Casimir bounds for a Heisenberg magnet on a tree of nine sites

Site i has spin sᵢ and spin vector Sᵢ (ħ = 1). Enclose the lowest eigenvalue E₀ of
  (a) H = 2S₁·S₂ + S₂·S₃ + 2S₃·S₄ + 2S₃·S₅ + S₄·S₆ + 2S₅·S₇ + 2S₅·S₈ + S₆·S₉, with spin 1/2 on sites 1, 2, 3 and 9; 5/2 on sites 4, 5, 6, 7 and 8
  (b) H = 2S₁·S₂ + 2S₂·S₃ + 2S₃·S₄ + 3S₃·S₅ + 2S₄·S₆ + 4S₅·S₇ + 2S₅·S₈ + 4S₆·S₉, with spin 3/2 on sites 1, 5, 6 and 9; 1/2 on sites 2, 3, 4, 7 and 8

Bounds are rounded outwards (lower ones down, upper ones up). Percentages come from the rounded numbers as printed.

(a) Giving each term its own lowest eigenvalue, E₀ ≥ −219/4. Larger blocks can do better, and the addition of angular momenta solves some of them.

If the spins of two groups of sites add up to p ≥ q, the scalar product of their spin vectors is at least −q(p + 1). Allowing stars (a site with some of its neighbours), write H as the sum of the left sides in
  2S₁·S₂ ≥ −2·(1/2)·(3/2) = −3/2
  S₃·S₄ ≥ −(1/2)·(7/2) = −7/4
  S₃·(S₂ + S₄) ≥ −(1/2)·4 = −2
  2S₅·(S₃ + S₇ + S₈) ≥ −2·(5/2)·(13/2) = −65/2
  S₆·(S₄ + S₉) ≥ −(5/2)·4 = −10
The shared terms add up: 1 + 1 = 2 for S₃·S₄. So E₀ ≥ −191/4 = −47.75.

For an upper bound, take the state with
  S₃ + S₇ + S₈ (spin 11/2) and S₅ coupled to spin 3 up, with scalar product −65/4 and ⟨S₃ᶻ⟩ = 39/88, ⟨S₅ᶻ⟩ = −15/8, ⟨S₇ᶻ⟩ = ⟨S₈ᶻ⟩ = 195/88
  S₄ + S₉ (spin 3) and S₆ coupled to spin 1/2 down, with scalar product −10 and ⟨S₄ᶻ⟩ = −10/9, ⟨S₆ᶻ⟩ = 5/6, ⟨S₉ᶻ⟩ = −2/9
  the singlet S₁·S₂ = −3/4
In a group of sites at its largest spin p, Sᵢ acts as sᵢ/p times the group's spin, and an inner bond gives sᵢsⱼ. The moments follow from a rule: if spins p and q are coupled to total spin S with Sᶻ = S, the first has the mean z component [S(S+1) + p(p+1) − q(q+1)]/(2S + 2). A bond between separate factors of the state gives ⟨Sᵢᶻ⟩⟨Sⱼᶻ⟩. This gives ⟨H⟩ = 2·(−3/4) + 2·(39/88)·(−10/9) + 2·(−65/44) − 25/3 + 2·(−325/44) + 2·(−325/44) − 5/3 = −2969/66 ≤ −44.9848.

Hence −47.75 ≤ E₀ ≤ −44.9848, a gap of 6.1% of the trial energy's depth below the spectrum's mean (at 0).

(b) Term by term, E₀ ≥ −137/4.

Allowing stars, write H as the sum of the left sides in
  2S₁·S₂ ≥ −2·(1/2)·(5/2) = −5/2
  2S₅·S₇ ≥ −5/2
  2S₆·S₉ ≥ −2·(3/2)·(5/2) = −15/2
  2S₃·(S₂ + S₄ + S₅) ≥ −2·(1/2)·(7/2) = −7/2
  S₅·(S₇ + S₈) ≥ −1·(5/2) = −5/2
  S₅·(S₃ + S₇ + S₈) ≥ −(3/2)·(5/2) = −15/4
  2S₆·(S₄ + S₉) ≥ −2·(3/2)·3 = −9
Here 2 + 1 + 1 = 4 for S₅·S₇; 2 + 2 = 4 for S₆·S₉; 2 + 1 = 3 for S₃·S₅; 1 + 1 = 2 for S₅·S₈. So E₀ ≥ −125/4 = −31.25.

For an upper bound, take the state with
  S₂ and S₁ coupled to spin 1 up, with scalar product −5/4 and ⟨S₁ᶻ⟩ = 5/4, ⟨S₂ᶻ⟩ = −1/4
  S₄ + S₉ (spin 2) and S₆ coupled to spin 1/2 up, with scalar product −9/2 and ⟨S₄ᶻ⟩ = 1/4, ⟨S₆ᶻ⟩ = −1/2, ⟨S₉ᶻ⟩ = 3/4
  S₅ and S₃ + S₇ + S₈ (spin 3/2) coupled to spin 0, with scalar product −15/4
This gives ⟨H⟩ = 2·(−5/4) + 3·(−5/4) + 2·(−9/8) + 4·(−5/4) + 2·(−5/4) + 4·(−27/8) = −59/2 = −29.5.

Hence −31.25 ≤ E₀ ≤ −29.5, a gap of 5.9% of the trial energy's depth below the spectrum's mean (at 0). Numerically (uncertified) E₀ ≈ −30.0685, so the lower bound has 68% of the slack.